Ground state of 19 particles with the Riesz repulsion 1/r² on an oblate spheroid

19 identical classical particles lie on the spheroid ρ² + (z/0.5)² = 1 (ρ is the distance from the z axis). Each of the 171 pairs adds v = 1/r², with r the straight-line distance. Enclose the lowest energy E₀ over all configurations.

Bounds are rounded outwards (lower ones down, upper ones up) after allowing for numerical error, which can move even a round value. Gaps come from the printed bounds.

The tangent in r² at r = 1.45 gives v ≥ 0.95124 − 0.22622r² (rounded outwards). All points lie in a ball of squared radius 1, so Σ_pairs r² ≤ 361, and E₀ ≥ 80.9. A regular 19-gon at ρ = 1 has the distances 0.329, 0.649, 0.952, 1.228, 1.471, 1.674, 1.832, 1.939, 1.993. Unrounded, they give v = 9.228, 2.371, 1.104, 0.6627, 0.4619, 0.3567, 0.2981, 0.2660, 0.2517, so E₀ ≤ 286.

The best of 600 numerical descents (point group C1), with its particles grouped by place on the meridian, and with distances and energies from the unrounded positions:
particles | ρ | z | azimuths φ (°) | nearest r | Σv within
4 | 0.521 | 0.427 | 45 135 224 314 | 0.68 to 0.69 | 9.20
11 | 0.99 to 1 | −0.07 to 0.07 | 0 32 65 98 131 163 197 229 262 294 327 | 0.568 | 54.58
4 | 0.521 | −0.427 | 0 89 180 270 | 0.68 to 0.69 | 9.20
Pairs between rows add 43.41 (1 with 2), 13.85 (1 with 3), 43.41 (2 with 3). The total, verified and rounded up, gives E₀ ≤ 173.65.

Let K(x, x′) = Σ_m K_m(s, s′) cos m(φ − φ′), s being the place on the meridian. If each K_m is a positive semidefinite form in a few functions of s, then Σ_ij K, with i = j included, is a sum of squares. Subtracting it and sharing the one-body terms among the pairs gives E₀ ≥ 171 min [v − 2K(x, x′) + W(x) + W(x′)] with W = −K(x, x)/18. With functions adapted to the trial configuration above, a semidefinite program picks K at sampled positions, and the minimum is then bounded rigorously on small cells that cover all positions. Its dual, the relaxed optimum, is a pair distribution that no configuration need have. The table gives its (uncertified) particle count and mean z in zones cut midway between the rows above. Gaps are relative to 19a|v′(a)| = 118, with a = 0.568 the median nearest distance.
functions for m = 0, 1, … | relaxed optimum | lower bound | gap | seconds
4 2 1 1 | 1.52 at 0.49, 15.93 at ≈0, 1.55 at −0.49 | 138.6 | 30% | 4.0
5 3 3 1 1 1 | 3.07 at 0.45, 12.84 at ≈0, 3.09 at −0.45 | 163.6 | 8.5% | 4.4
7 5 4 3 3 2 1 1 | 3.97 at 0.42, 11.07 at ≈0, 3.96 at −0.42 | 171.75 | 1.6% | 5.4
10 8 7 6 5 4 3 2 2 1 1 1 | 4.23 at 0.42, 10.55 at ≈0, 4.22 at −0.42 | 173.33 | 0.27% | 9.6
13 11 10 9 8 7 6 6 5 4 3 2 2 1 1 1 | 4.23 at 0.42, 10.55 at ≈0, 4.22 at −0.42 | 173.43 | 0.19% | 17

A harmonic costs nothing on a thin ring where its own sum vanishes. On the trial's largest row, the unrounded angles give Σ_ij cos m(φ − φ′) = 0, 0, 0.004, 0, 7×10⁻⁶, 2×10⁻⁵, 0, 0.03, 5×10⁻⁸, 0, 120.89, 0, 0, 0.09 for m = 1 to 14. Of the best kernel's gap of 0.22 (with shares from unrounded values), 31% is the trial's Σ_ij K, led by m = 0 (27%). Passing from sampled positions to whole cells loses 31%, and the rest is pairs above the minimum.

The number n of particles with |z| < 0.5 cos(9π/32) ≈ 0.317 is 11 in the trial and 10.55 in the best kernel's relaxed optimum. Once n is fixed, pairs with two, one or no particles there can have separate minima. For n = 11 a new kernel gives 55 × 1.02541 + 88 × 1.01479 + 28 × 0.9903 ≥ 173.42. One more kernel is made for n = 0 to 10 together and one for n = 12 to 19 together (62 s in all), and each n takes the best bound from any kernel, the earlier ones included:
n | E, at least
0 to 8 | 174.70
9 | 174.15
10 | 173.58
11 | 173.43
12 | 173.77
13 | 174.13
14 to 19 | 174.46
Bounds above 173.65 rule out all but n = 10 and 11 for a ground state. In all, 173.43 ≤ E₀ ≤ 173.65, a gap of 0.19% against the tangent's 79%.